A one-dimensional cluster A₂B₂C with contact forces

The real line holds two bosons A of mass 2, two bosons B of mass 5 and a fixed centre C. H = Σpᵢ²/2mᵢ + Σgᵢⱼδ(xᵢ − xⱼ) over ten pairs (ħ = 1), where g(AA) = −4, g(AB) = −2, g(AC) = 1, g(BB) = −4 and g(BC) = −2. Is A₂B₂C stable, and where is the bottom E of its spectrum?

Decimal bounds, including those on the margin of stability, are rounded outwards (lower ones down, upper ones up). Percentages come from the printed bounds.

A pair of reduced mass μ has the cusp exp(−κ|x|), with κ = −μg: κ(AA) = 4 × 1 = 4, κ(AB) = 2 × 10/7 = 20/7, κ(AC) = −1 × 2 = −2, κ(BB) = 4 × 5/2 = 10 and κ(BC) = 2 × 5 = 10. So A₂ is bound at −½ × 4 × 4 = −8, AB is bound at −½ × 20/7 × 2 = −20/7, B₂ is bound at −½ × 10 × 4 = −20 and BC is bound at −½ × 10 × 2 = −10.

Share each particle's kinetic energy equally among its attractive pairs (three for A, four for B), which then have reduced masses μ(AA) = 3, μ(AB) = 60/13, μ(BB) = 10 and μ(BC) = 20. Dropping the AC repulsion leaves E ≥ −Σμg²/2 = −2872/13 ≥ −220.9231.

Barta: E is at least the least Hψ/ψ of any positive ψ. The product ψ of the ten cusps cancels every δ, and decays in each gap at the rate a = Σκ of the pairs spanning it. With vᵢ = −∂ᵢ ln ψ/mᵢ, the 16 orderings up to reflection have
ordering | a | v | Hψ/ψ = −Σ½mv² | probability, rounded to sum to 1
AABBC | 54/7, 52/7, 152/7, 16 | −27/7, 1/7, −20/7, 8/7, 0 | −270/7 | 0.2503
AABCB | 54/7, 52/7, 152/7, 180/7 | −27/7, 1/7, −20/7, 0, 36/7 | −710/7 | 0.1557
AACBB | 54/7, 52/7, 220/7, 180/7 | −27/7, 1/7, 0, 8/7, 36/7 | −590/7 | 0.1076
ABABC | 54/7, 194/7, 152/7, 16 | −27/7, −4, 3, 8/7, 0 | −470/7 | 0.0671
ABACB | 54/7, 194/7, 152/7, 180/7 | −27/7, −4, 3, 0, 36/7 | −130 | 0.0418
ABBAC | 54/7, 194/7, 194/7, 16 | −27/7, −4, 0, 41/7, 0 | −4370/49 | 0.0526
ABBCA | 54/7, 194/7, 194/7, 54/7 | −27/7, −4, 0, 0, 27/7 | −3418/49 | 0.1090
ABCAB | 54/7, 194/7, 194/7, 180/7 | −27/7, −4, 0, 1, 36/7 | −122 | 0.0327
ABCBA | 54/7, 194/7, 194/7, 54/7 | −27/7, −4, 0, 4, 27/7 | −5378/49 | 0.0545
ACABB | 54/7, 194/7, 220/7, 180/7 | −27/7, 0, −13/7, 8/7, 36/7 | −614/7 | 0.0288
ACBAB | 54/7, 194/7, 194/7, 180/7 | −27/7, 0, 0, 1, 36/7 | −82 | 0.0327
BAABC | 180/7, 194/7, 152/7, 16 | −36/7, −1, 3, 8/7, 0 | −3890/49 | 0.0201
BAACB | 180/7, 194/7, 152/7, 180/7 | −36/7, −1, 3, 0, 36/7 | −6970/49 | 0.0125
BABAC | 180/7, 194/7, 194/7, 16 | −36/7, −1, 0, 41/7, 0 | −710/7 | 0.0158
BACAB | 180/7, 194/7, 194/7, 180/7 | −36/7, −1, 0, 1, 36/7 | −6578/49 | 0.0049
BBAAC | 180/7, 220/7, 194/7, 16 | −36/7, −8/7, 13/7, 41/7, 0 | −750/7 | 0.0139
The least value, in BAACB, proves E ≥ −6970/49 ≥ −142.2449. The probabilities go as 1/Πa, halved for ABCBA and BACAB with no separate mirror image, and averaging with their unrounded values gives E ≤ −79.0518.

The v need not be a gradient. Squaring ∂ᵢ + mᵢvᵢ proves E ≥ −max Σ½mv² whenever the separation speeds of two neighbours, before and after their exchange, add up to at least −2g: 8 for AA, 4 for AB, −2 for AC, 8 for BB and 4 for BC. The centre C keeps v = 0. The optimum rounds to this, with v reversed and negated in mirror images.
ordering | v | Σ½mv²
AABBC | −6.47, −2.47, −3.96, 0.04, 0 | 87.1698
AABCB | −4.98, −0.98, −2.85, 0, 4.04 | 86.87105
AACBB | −4.19, −0.19, 0, 1.15, 5.15 | 87.2047
ABABC | −5.83, −4.56, 0.93, −0.17, 0 | 86.91005
ABACB | −4.23, −3.2, 2.67, 0, 3.83 | 87.29405
ABBAC | −4.84, −3.72, 0.28, 5.38, 0 | 87.162
ABBCA | −4.72, −4.58, −0.58, 0, 3.38 | 86.9848
ABCAB | −3.9, −3.18, 0, 0.67, 4.3 | 87.1649
ABCBA | −3.79, −3.42, 0, 3.42, 3.79 | 87.2102
ACABB | −3.43, 0, −2.19, 1.18, 5.18 | 87.123
ACBAB | −3.58, 0, 0.82, 1.45, 5.31 | 87.09015
BAABC | −5.57, −2.84, 1.16, −0.24, 0 | 87.11745
BAACB | −4.11, −1.14, 2.86, 0, 3.76 | 87.05345
BABAC | −4.6, −1.72, 0.18, 5.58, 0 | 87.0758
BACAB | −4.14, −0.86, 0, 0.86, 4.14 | 87.1772
BBAAC | −4.67, −0.67, 1.43, 5.43, 0 | 87.1743
In AABCB, for instance, AA has 2 × 4 = 8, AB has −1.87 + 5.87 = 4 with ABACB, BC has 2.85 + 1.15 = 4 with AACBB and CB has 4.04 − 0.04 = 4 with AABBC. Hence E ≥ −87.29405.

For an upper bound, let the rate in a gap depend freely on the two groups that it separates: a = 8.8 for A–AB₂C, 24.1 for B–A₂BC, 23.5 for C–A₂B₂, 10.8 for A₂–B₂C, 28 for AB–ABC, 31 for AC–AB₂, 31.9 for B₂–A₂C and 25.4 for BC–A₂B.
ordering | probability, rounded to sum to 1 | v | Σ½mv² | contacts Σga
AABBC | 0.1511 | −4.4, −1, −2.92, 0.38, 0 | 42.04 | −35.2 − 21.6 − 101.6 − 47 = −205.4
AABCB | 0.1473 | −4.4, −1, −2.92, 0, 4.82 | 99.76 | −35.2 − 21.6 − 50.8 − 48.2 = −155.8
AACBB | 0.1173 | −4.4, −1, 0, 1.56, 4.82 | 84.53 | −35.2 + 10.8 − 63.8 − 96.4 = −184.6
ABABC | 0.0583 | −4.4, −3.84, 1.3, 0.38, 0 | 58.28 | −17.6 − 56 − 50.8 − 47 = −171.4
ABACB | 0.0568 | −4.4, −3.84, 1.3, 0, 4.82 | 116.0 | −17.6 − 56 + 25.4 − 48.2 = −96.4
ABBAC | 0.0478 | −4.4, −3.84, −0.6, 3.75, 0 | 71.19 | −17.6 − 112 − 62 + 23.5 = −168.1
ABBCA | 0.1275 | −4.4, −3.84, −0.6, 0, 4.4 | 76.48 | −17.6 − 112 − 62 + 8.8 = −182.8
ABCAB | 0.0516 | −4.4, −3.84, 0, 1.95, 4.82 | 118.1 | −17.6 − 56 + 28 − 48.2 = −93.8
ABCBA | 0.0706 | −4.4, −3.84, 0, 3.84, 4.4 | 112.4 | −17.6 − 56 − 56 − 17.6 = −147.2
ACABB | 0.0409 | −4.4, 0, −0.45, 1.56, 4.82 | 83.73 | 8.8 + 31 − 63.8 − 96.4 = −120.4
ACBAB | 0.0466 | −4.4, 0, 0.6, 1.95, 4.82 | 82.14 | 8.8 − 62 − 56 − 48.2 = −157.4
BAABC | 0.0213 | −4.82, −1.95, 1.3, 0.38, 0 | 63.93 | −48.2 − 112 − 50.8 − 47 = −258
BAACB | 0.0208 | −4.82, −1.95, 1.3, 0, 4.82 | 121.7 | −48.2 − 112 + 25.4 − 48.2 = −183
BABAC | 0.0174 | −4.82, −1.95, −0.6, 3.75, 0 | 76.85 | −48.2 − 56 − 62 + 23.5 = −142.7
BACAB | 0.0094 | −4.82, −1.95, 0, 1.95, 4.82 | 123.8 | −48.2 + 28 + 28 − 48.2 = −40.4
BBAAC | 0.0153 | −4.82, −1.56, 0.45, 3.75, 0 | 78.43 | −96.4 − 63.8 − 124 + 23.5 = −260.7
The unrounded entries give E ≤ −83.1138, and sums of 3, 8 and 24 such functions, with identical particles told apart and then symmetrized, give −83.6760, −84.4556 and −84.8626 (3.4 s).

Against E ≤ −84.8626, relative gaps are 160% for shared kinetic energy, 68% for Barta and 2.6% for the unrounded v, whose bound is −87.0946 (40 ms). Dropping the AC repulsion lowers that to −97.930. Uncertified, the optimum's multipliers (and the trial state) give probability 0.153 (0.150) to AABCB, 0.124 (0.136) to ABBCA and 0.128 (0.127) to AACBB, the trial state's three likeliest orderings, while ⟨δ⟩ is 5.50 (5.41) for AA, 5.91 (5.75) for AB, 4.52 (4.99) for AC, 13.48 (13.19) for BB and 15.02 (14.69) for BC.

The same bound on the fragments gives thresholds of at least −63.5556 for A₂ + B₂C, at least −63.4729 for A + AB₂C, at least −58.1960 for C + A₂B₂, at least −30.4073 for AC + AB₂, at least −28.0001 for BC + A₂B, at least −28.0001 for B₂ + A₂C, at least −25.5209 for B + A₂BC and at least −14.7401 for AB + ABC. So A₂B₂C is stable, by at least 21.3070, or about 25% of |E|.